Closed-form bounds for 1,2,4,5-tetramethylenebenzene in the Hubbard model

The molecule is C₁₀H₁₀, with the SMILES [CH2]C1=CC(=C)C(=C)C=C1[CH2]. Its 10 carbons, numbered in that order, have one π orbital each, and the 10 bonds are 1–2–3–4–5, 6–7, 8–9–10, 2–9, 4–6 and 6–8. The Hamiltonian is H = −t Σ hᵢⱼ + U Σ nᵢ↑nᵢ↓, where hᵢⱼ = Σσ (c†ᵢσ cⱼσ + h.c.) hops along a bond. Here t = 1 and U = 1, so energies are in units of t.

We bracket E₀, the lowest energy of this finite lattice model with 10 π electrons, from the bond graph and its spectrum. Working figures are rounded, while bounds come from interval arithmetic.

Bounds are rounded outwards (lower ones down, upper ones up), and working figures to the nearest. Gaps and percentages come from the printed bounds, and a percentage after “at least” is rounded down.

The graph is bipartite, with the five atoms 1, 3, 5, 6 and 9 on one sublattice and five on the other, so by Lieb's theorem the ground state has spin 0. Its adjacency matrix A has two zero eigenvalues, and the others are ±x, where y = x² solves y⁴ − 10y³ + 31y² − 34y + 9 = 0. So x = 2.3028, 1.6180, 1.3028 and 0.6180. Dropping the repulsion gives E₀ ≥ −2Σx ≥ −11.684.

At half filling the repulsion equals 0.5Σ(nᵢ − 1)². Give each atom all of its repulsion and half of each hop. Its d neighbours act as one orbital with hopping √d/2, so that star's lowest energy is 0.25 − √(0.0625 + d). With four of degree 1, two of degree 2 and four of degree 3, E₀ ≥ −4×0.7808 − 2×1.1862 − 4×1.5000 = −11.4956.

Langer and Mattis's bound splits H − 2.5 by spin, into two copies of Tσ + 0.25Σsᵢ(nᵢσ − ½), where Tσ is one spin's hopping and sᵢ = 2nᵢ,−σ − 1 = ±1 is conserved. With s the diagonal matrix of those signs, each is at least −½tr√(A² + 0.0625 − 0.25(As + sA)). Changing sign on one sublattice reverses only the last term, so by concavity it can be dropped:
E₀ ≥ 2.5 − tr√(A² + 0.0625) ≈ 2.5 − 2(2.3163 + 1.6372 + 1.3266 + 0.6667) − 2×0.25 = −9.8936, and the certified bound is E₀ ≥ −9.894.

Counting closed walks avoids the eigenvalues. From tr A² = 20, Jensen's inequality gives E₀ ≥ 2.5 − 10√(2 + 0.0625) ≥ −11.862. The graph has 10 bonds, 14 two-bond paths, 16 three-bond paths, four three-armed stars and one 6-cycle, so tr A⁴ = 2×10 + 4×14 = 76 and tr A⁶ = 2×10 + 12×14 + 6×16 + 12×4 + 12×1 = 344. The Gauss rule with these moments of y = x² has nodes at the roots of 15y² − 80y + 46, 0.6556 and 4.6777, with weights 6.6575 and 3.3425. It can only overestimate √(y + 0.0625), whose fourth derivative is negative, so E₀ ≥ −10.419, which recovers 73% of the 1.968 that Jensen lost.

For upper bounds, let the two spins fill the negative levels of −A with opposite staggered potentials ±Δ. At Δ = 0.2, with ω = √(x² + Δ²), each eigenvalue ±x contributes −x²/ω to the hopping energy and Δ/ω to the total staggered moment.

x | eigenvalues | ω | x²/ω | Δ/ω
2.3028 | 2 | 2.3115 | 2.2941 | 0.0865
1.6180 | 2 | 1.6303 | 1.6058 | 0.1227
1.3028 | 2 | 1.3181 | 1.2877 | 0.1517
0.6180 | 2 | 0.6496 | 0.5879 | 0.3079
0.0000 | 2 | 0.2000 | 0.0000 | 1.0000

The hopping energy is −11.5510, and the moment per atom is m = 0.33376. Each atom's double occupancy is (1 − mᵢ²)/4, and uneven moments only lower the total, so this spin-density wave's repulsion is at most 2.5(1 − m²) ≈ 2.2215, and E₀ ≤ −9.329. A self-consistent unrestricted determinant reaches −9.402, with |n↑ − n↓| = 0.46 (1, 5, 7, 10), 0.38 (3, 8) and 0.10 (2, 4, 6, 9) on the atoms in brackets.

A product of singlets puts the six-electron ground state on the hexagon {2, 3, 4, 6, 8, 9} (at most −6.6011), and leaves one electron on each of atoms 1, 5, 7 and 10. The other four bonds average to zero, so E₀ ≤ −6.601.

With the unrestricted determinant, −9.894 ≤ E₀ ≤ −9.402, a gap of 5.2% of that state's binding energy from separate atoms. A Lanczos vector over 63,504 determinants reaches −9.571, so at least 34% of that gap is on the upper side. Redoing the closed-form constructions at other U gives:

U | E₀ ≥ | ≤ spin-density wave | ≤ product of singlets | gap to the best of these
0.5 | −10.737 | −10.493 | −7.275 | 2.3%
2 | −8.481 | −7.230 | −5.409 | 17%
4 | −6.462 | −4.516 | −3.668 | 43%
8 | −4.206 | −2.432 | −2.048 | 73%
16 | −2.370 | −1.241 | −1.060 | 91%